An infinite trigonal-prismatic (1H) layer of SiSe₂, with a cell of 6.5 bohr and model ions

The sheet has two axes of 6.5 bohr at 120°, and each cell holds Si at (0, 0, 0) and Se at (1/3, 2/3, 2.8), (1/3, 2/3, −2.8), given as two fractions of those axes and a height z in bohr. The atoms are clamped model ions, with Z = 4, r_c = 1 for Si, and Z = 6, r_c = 0.85 for Se. They repel as point charges, and attract an electron by −Z[erf(2r/r_c + 2) + erf(2r/r_c − 2)]/2r. Electrons, N = 16 per cell, move in all of three-dimensional space with kinetic energy p²/2 and repulsion 1/r (atomic units). Bound the ground-state energy per cell, e, in the limit of large periodic supercells.

Bounds are rounded outwards (lower ones down, upper ones up). Gaps and percentages come from the printed numbers.

From below. Replace the repulsion by erf(r/s)/r with s = 1.5, which is smaller and has a positive Fourier transform. Its energy then lies above its tangent at any reference charge (Onsager). Neutralize each ion by Gaussian clouds ∝ exp(−r²/w²), with the charges Si 4 (w = 2.2); Se 6 (w = 1.8). The electrons become independent, and a cloud of charge q adds q erf(r/√(w² + s²))/r to its ion's potential, which makes it short-ranged:

r | 0.4 | 0.9 | 2 | 3 | 4
Si | 1.2 | −0.095 | −0.57 | −0.15 | −0.034
Se | 1.9 | −1.0 | −0.68 | −0.14 | −0.024

The constants per cell are −N/(s√π) = −6.018 for the electrons' self-energy, −16.362 for the clouds', and 1.386 from the leftover repulsions Σqq′ erfc(d/√(w² + w′² + s²))/d between sites at distance d. They come from these pairs, at unrounded d:

pair | d | number per cell | energy
Si–Se | 4.682 | 6 | 1.211
Se–Se | 5.600 | 1 | 0.047
Si–Si | 6.500 | 3 | 0.057
Se–Se | 6.500 | 6 | 0.062
Si–Se | 8.011 | 6 | 0.008
others | – | – | 0.001

Neumann walls can only lower the levels, so cut space at a centred slab of thickness 16. Outside it the potential exceeds −0.0020, so nothing there lies below the Fermi level, −0.115. Each screened ion's potential is negative from the walls on, so adding its mirror images lowers the potential inside and makes it periodic. Those bands are certified with 1775 cosine and plane waves, where a Schur complement for the others costs 0.0073, and on 100 k-points, where concavity in k costs 0.033. With both allowances they sum to at least −5.609, and the occupied ones, with all but the farthest waves' part of that complement, are:

band | parity | near k = 0 | sampled range | electrons | energy
1 | even in z | −0.721 | −0.721 to −0.660 | 2 | −1.366
2 | odd in z | −0.652 | −0.652 to −0.607 | 2 | −1.245
3 | even in z | −0.360 | −0.429 to −0.358 | 2 | −0.790
4 | even in z | −0.173 | −0.319 to −0.173 | 2 | −0.566
5 | odd in z | −0.180 | −0.303 to −0.177 | 2 | −0.517
6 | even in z | −0.173 | −0.277 to −0.173 | 2 | −0.477
7 | odd in z | −0.115 | −0.229 to −0.115 | 2 | −0.346
8 | odd in z | −0.115 | −0.148 to −0.115 | 2 | −0.267
The energies total −5.574. Concavity, the farthest waves and rounding take off another 0.035.

From above. Take Bloch orbitals that vanish on the walls (1684 waves, periodic parts frozen around each of 25 k-points). Confining the electric field to the slab can only raise its energy (Thomson), which bounds the electrostatics by an Ewald sum over mirror images, whose cores only repel. The freezing damps exchange at separation r by no more than a factor 1 − (r/15)², and what lies beyond is negative and dropped.

trial state | kinetic | ions and Hartree ≤ | exchange ≤ | e ≤ | time
unpolarized | 7.758 | −24.999 | −4.598 | −21.83 | 23 s

The lower bound depends on the clouds as follows, each with its own s. The sums list the three constants in the order above, and gaps are relative to the trial state's exchange energy.

clouds | s | constants + bands | e ≥ | gap to −21.83, over 4.598 | time
points (w = 0) | 2.3 | −3.925 − 21.586 + 0.129 − 4.287 | −29.67 | 171% | 5 s
Si 4 (w = 2.2); Se 6 (w = 1.8) | 1.5 | −6.018 − 16.362 + 1.386 − 5.609 | −26.61 | 104% | 5 s

At fixed clouds, s trades two losses, measured here in the best trial state: the dropped repulsion erfc(r/s)/r, mirror images included, and the energy of the density's fluctuations about its mean.

s | dropped repulsion | fluctuations | constants + bands | e ≥
0.68 | 0.388 | 9.01 | −13.275 − 18.252 + 0.786 − 1.512 | −32.26
1 | 0.859 | 5.07 | −9.027 − 17.615 + 0.950 − 2.475 | −28.17
1.5 | 1.99 | 2.57 | −6.018 − 16.362 + 1.386 − 5.609 | −26.61
1.9 | 3.24 | 1.68 | −4.751 − 15.264 + 1.938 − 9.034 | −27.12
2.2 | 4.36 | 1.28 | −4.103 − 14.443 + 2.497 − 11.930 | −27.98

The walls can also be moved in. The spreads are the electrons' uncertified rms z.

slab | potential outside ≥ | e ≥ (Neumann) | spread | e ≤ (Dirichlet) | spread
12 | −0.11 | −26.74 | 2.84 | −21.66 | 2.70
14 | −0.017 | −26.62 | 2.80 | −21.81 | 2.76
16 | −0.0020 | −26.61 | 2.78 | −21.83 | 2.78

So −26.61 ≤ e ≤ −21.83, a gap of 0.299 per electron. Per cell it is 104% of the trial exchange energy and 22% of the upper bound's size. Narrowing the slab to 12 costs 0.13 below and 0.17 above. At s = 1.5 the two losses make up 41.6% and 53.8% of the gap, and the band sum's allowances 0.8%, which leaves 3.8% for the rest.